Quantum Max Cut on a graph with 9 vertices and 12 edges

On 9 qubits, hᵢⱼ = (1 − SWAPᵢⱼ)/2 projects on a singlet. Bound the top eigenvalue λ of Σ hᵢⱼ over the 12 edges 1–2, 1–9, 2–3, 3–4, 3–8, 4–5, 4–8, 5–6, 6–7, 7–8, 7–9, 8–9.

Bounds are rounded outwards (lower ones down, upper ones up). Percentages come from the printed bounds, and the share of λ that the matching achieves is rounded down.

Any state's score bounds λ from below. A maximum cut, {1,3,5,7,8} | {2,4,6,9}, misses 3–8, 7–8, and scores 10/2 as a product state. Singlets on the matching 1–9, 3–8, 4–5, 6–7 leave 1/4 on the other edges, and score 4 + 8/4 = 6.

From above, a star of d edges has Σh ≤ (d+1)/2, so the positive parts of 2⟨h⟩ − 1 form a fractional matching. Its dual, yᵢ + yⱼ ≥ 1 with y = 1/2 on every vertex, gives λ ≤ (12 + 4.5)/2 = 8.25.

Squares of Hermitian operators are nonnegative, and expand by h² = h and {hᵢⱼ, hᵢₖ} = (hᵢⱼ + hᵢₖ − hⱼₖ)/2. Images are under the 4 symmetries generated by (1 2)(3 9)(4 7)(5 6) and (1 5)(2 6)(3 7)(4 9).
  (4 − 2h₁₂ − 3h₁₉)² = 16 − 9h₁₂ − 12h₁₉ − 3h₂₉, weight 7, 4 images
  (4 − 3h₁₉ − h₇₉ − 2h₈₉)² = 16 − 10.5h₁₉ − 4.5h₇₉ − 8h₈₉ − 1.5h₁₇ − 3h₁₈ − h₇₈, weight 4, 4 images
  (3 − 2(h₃₄ + h₃₈ + h₄₈))² = 9 − 6(h₃₄ + h₃₈ + h₄₈), weight 15, 2 images
The weighted sum is ≥ 0, with constant 4×7×16 + 4×4×16 + 2×15×9 = 974. Dropping non-edges, each coefficient of −h should reach 126:
  1–2, 5–6: 2×7×9 = 126
  1–9, 2–3, 4–5, 6–7: 7×12 + 4×10.5 = 126
  3–4, 7–9: 2×4×4.5 + 15×6 = 126
  3–8, 4–8, 7–8, 8–9: 4×8 + 4×1 + 15×6 = 126
So λ ≤ 974/126 < 7.7302.

Diagonalization certifies 6.8650 ≤ λ ≤ 6.8651. Measured from the lower end, the stars are 20% off and these squares 13%. At level k of a hierarchy, a semidefinite program finds the best sum of squares of degree-k polynomials in Paulis or swaps:
  Pauli level 1 (12 moments): λ ≤ 9.5565, 39% off
  swap level 1 (120 moments): λ ≤ 7.1903, 4.7% off
  Pauli level 2 (120 moments): λ ≤ 7.0487, 2.7% off
  swap level 1 plus products of two edges (295 moments, 0.2 s): λ ≤ 6.8701, 0.074% off

Uncertified ⟨h⟩ at swap level 1 (in brackets, the top eigenstate), for one edge of each symmetry class: 0.62 (0.76) on 1–2, 0.76 (0.62) on 1–9, 0.49 (0.47) on 3–4, 0.48 (0.48) on 3–8. The relaxation puts 12.146 on the 36 pairs within {1…9}, where a total spin ≥ 1/2 allows (9 − 1)(9 + 3)/8 = 12. That constraint alone gives 7.1623, closing 9% of the gap.

Total spin 9/2 scores 0. For each lower total spin S, the top eigenvalue, and its bound from swap level 1 with ⟨hS²⟩ = S(S+1)⟨h⟩ imposed:
  S = 7/2, irrep [8,1], dimension 9 − 1 = 8: x/2 ≈ 2.651, where x² − 7x + 9 = 0; bound 2.675
  S = 5/2, irrep [7,2], dimension 36 − 9 = 27: 4.471; bound 4.800
  S = 3/2, irrep [6,3], dimension 84 − 36 = 48: 6.062; bound 6.320
  S = 1/2, irrep [5,4], dimension 126 − 84 = 42: 6.865; bound 7.152
Only S = 1/2 has a bound reaching λ.

By the printed squares alone, the matching achieves 6/7.7302 ≥ 77.6% of λ.